Temple–Kato bounds from the top down for a quadratic-plus-quartic potential in two dimensions

(a) A particle in two dimensions has H = −∇² + V with V = r⁴/5 + r²/4 (ħ²/2m = 1). E₀ < E₁ < … are its levels among radial states. Starting from a crude lower bound on E₂, enclose E₁ and then E₀.
(b) As in (a), with V = r⁴ + r²/4.

Bounds are rounded outwards (lower ones down, upper ones up), and energy variances are rounded up. Gaps and percentages come from the rounded numbers as printed.

(a) Here ∇²ψ = ψ″ + ψ′/r, with weight r.

The harmonic potential V₀ = 16r²/9 has levels eₙ = (4/3)(4n + 2). Since
  V − V₀ + 3 = r⁴/5 − 55r²/36 + 3 = (1/5)(r² − 275/72)² + 427/5184 ≥ 0
min–max gives E₂ ≥ 40/3 − 3 = 31/3.

Write η for a state's mean energy and σ² for its variance. For χ = (r² − 1)φ with φ = e^(−3r²/5), (H − 6)χ = (r⁶/5 − 139r⁴/100 + 239r²/100 − 2/5)φ. Averaging over the normalized φ², ⟨rⁿ⁺²⟩/⟨rⁿ⟩ = 5(n + 2)/12, so ⟨r²⟩ = 5/6, ⟨r⁴⟩ = 25/18, ⟨r⁶⟩ = 125/36, ⟨r⁸⟩ = 625/54, ⟨r¹⁰⟩ = 15625/324 and ⟨r¹²⟩ = 78125/324. Then
  ‖χ‖² = ⟨r⁴ − 2r² + 1⟩ = 25/18 − 5/3 + 1 = 13/18
  (χ, (H − 6)χ) = ⟨r⁸/5 − 159r⁶/100 + 189r⁴/50 − 279r²/100 + 2/5⟩ = 125/54 − 265/48 + 21/4 − 93/40 + 2/5 = 257/2160
  ‖(H − 6)χ‖² = ⟨r¹²/25 − 139r¹⁰/250 + 28881r⁸/10000 − 34021r⁶/5000 + 68241r⁴/10000 − 239r²/125 + 4/25⟩ = 3125/324 − 17375/648 + 3209/96 − 34021/1440 + 22747/2400 − 239/150 + 4/25 = 43919/64800
so η₁ = 6 + (257/2160)/(13/18) = 9617/1560 and σ₁² = (43919/64800)/(13/18) − (257/1560)² < 0.912. As (H − E₁)(H − 31/3) ≥ 0, E₁ ≥ 9617/1560 − 0.912/(31/3 − 9617/1560) > 5.9459.

Now E₁ ≥ 29/5 serves in Temple's inequality for the lowest level. For ψ = (1 + 3r²/8)φ with φ = e^(−3r²/4), (H − 2)ψ = (3r⁶/40 − 11r⁴/20 + 5r²/8 − 1/2)φ. Averaging over the normalized φ², ⟨rⁿ⁺²⟩/⟨rⁿ⟩ = (n + 2)/3, so ⟨r²⟩ = 2/3, ⟨r⁴⟩ = 8/9, ⟨r⁶⟩ = 16/9, ⟨r⁸⟩ = 128/27, ⟨r¹⁰⟩ = 1280/81 and ⟨r¹²⟩ = 5120/81. Then
  ‖ψ‖² = ⟨9r⁴/64 + 3r²/4 + 1⟩ = 1/8 + 1/2 + 1 = 13/8
  (ψ, (H − 2)ψ) = ⟨9r⁸/320 − 21r⁶/160 − 101r⁴/320 + 7r²/16 − 1/2⟩ = 2/15 − 7/30 − 101/360 + 7/24 − 1/2 = −53/90
  ‖(H − 2)ψ‖² = ⟨9r¹²/1600 − 33r¹⁰/400 + 317r⁸/800 − 61r⁶/80 + 301r⁴/320 − 5r²/8 + 1/4⟩ = 16/45 − 176/135 + 1268/675 − 61/45 + 301/360 − 5/12 + 1/4 = 1319/5400
so η = 2 + (−53/90)/(13/8) = 958/585 and σ² = (1319/5400)/(13/8) − (212/585)² < 0.019. Thus E₀ ≥ 958/585 − 0.019/(29/5 − 958/585) > 1.6330.

Since E₀ ≤ 958/585, also (H − 958/585)(H − E₁) ≥ 0, and χ gives Kato's E₁ ≤ 9617/1560 + 0.912/(9617/1560 − 958/585) < 6.3662.

So 1.6330 ≤ E₀ ≤ 1.6377, a gap of 0.29% of the zero-point energy. Numerically (uncertified) E₀ ≈ 1.63554. On the same scale the lower bound misses it by 0.16%, and the upper by 0.13%. The interval 5.9459 ≤ E₁ ≤ 6.3662, around the numerical 6.15628, is 9.3% of the numerical spacing.

(b) The harmonic potential V₀ = 4r² has levels eₙ = 2(4n + 2). Since
  V − V₀ + 225/64 = r⁴ − 15r²/4 + 225/64 = (r² − 15/8)² ≥ 0
min–max gives E₂ ≥ 20 − 225/64 = 1055/64 > 49/3.

For χ = (r² − 1/2)φ with φ = e^(−r²), (H − 10)χ = (r⁶ − 17r⁴/4 + 31r²/8 − 1)φ. Averaging over the normalized φ², ⟨rⁿ⁺²⟩/⟨rⁿ⟩ = (n + 2)/4, so ⟨r²⟩ = 1/2, ⟨r⁴⟩ = 1/2, ⟨r⁶⟩ = 3/4, ⟨r⁸⟩ = 3/2, ⟨r¹⁰⟩ = 15/4 and ⟨r¹²⟩ = 45/4. Then
  ‖χ‖² = ⟨r⁴ − r² + 1/4⟩ = 1/2 − 1/2 + 1/4 = 1/4
  (χ, (H − 10)χ) = ⟨r⁸ − 19r⁶/4 + 6r⁴ − 47r²/16 + 1/2⟩ = 3/2 − 57/16 + 3 − 47/32 + 1/2 = −1/32
  ‖(H − 10)χ‖² = ⟨r¹² − 17r¹⁰/2 + 413r⁸/16 − 559r⁶/16 + 1505r⁴/64 − 31r²/4 + 1⟩ = 45/4 − 255/8 + 1239/32 − 1677/64 + 1505/128 − 31/8 + 1 = 99/128
so η₁ = 10 + (−1/32)/(1/4) = 79/8 and σ₁² = (99/128)/(1/4) − (1/8)² = 197/64. As (H − E₁)(H − 49/3) ≥ 0, E₁ ≥ 79/8 − (197/64)/(49/3 − 79/8) = 5827/620 > 9.3983.

Now E₁ ≥ 28/3 serves in Temple's inequality for the lowest level. For ψ = (1 + 3r²/4)φ with φ = e^(−5r²/4), (H − 3)ψ = (3r⁶/4 − 7r⁴/2 + 3r² − 1)φ. Averaging over the normalized φ², ⟨rⁿ⁺²⟩/⟨rⁿ⟩ = (n + 2)/5, so ⟨r²⟩ = 2/5, ⟨r⁴⟩ = 8/25, ⟨r⁶⟩ = 48/125, ⟨r⁸⟩ = 384/625, ⟨r¹⁰⟩ = 768/625 and ⟨r¹²⟩ = 9216/3125. Then
  ‖ψ‖² = ⟨9r⁴/16 + 3r²/2 + 1⟩ = 9/50 + 3/5 + 1 = 89/50
  (ψ, (H − 3)ψ) = ⟨9r⁸/16 − 15r⁶/8 − 5r⁴/4 + 9r²/4 − 1⟩ = 216/625 − 18/25 − 2/5 + 9/10 − 1 = −1093/1250
  ‖(H − 3)ψ‖² = ⟨9r¹²/16 − 21r¹⁰/4 + 67r⁸/4 − 45r⁶/2 + 16r⁴ − 6r² + 1⟩ = 5184/3125 − 4032/625 + 6432/625 − 216/25 + 128/25 − 12/5 + 1 = 1809/3125
so η = 3 + (−1093/1250)/(89/50) = 5582/2225 and σ² = (1809/3125)/(89/50) − (1093/2225)² < 0.084. Thus E₀ ≥ 5582/2225 − 0.084/(28/3 − 5582/2225) > 2.4964.

Since E₀ ≤ 5582/2225, also (H − 5582/2225)(H − E₁) ≥ 0, and χ gives Kato's E₁ ≤ 79/8 + (197/64)/(79/8 − 5582/2225) < 10.2929.

So 2.4964 ≤ E₀ ≤ 2.5088, a gap of 0.50% of the zero-point energy. Numerically (uncertified) E₀ ≈ 2.50470. On the same scale the lower bound misses it by 0.33%, and the upper by 0.16%. The interval 9.3983 ≤ E₁ ≤ 10.2929, around the numerical 9.87617, is 12% of the numerical spacing. Note that η₁ ≈ 9.87500 lies below E₁, so it is no upper bound.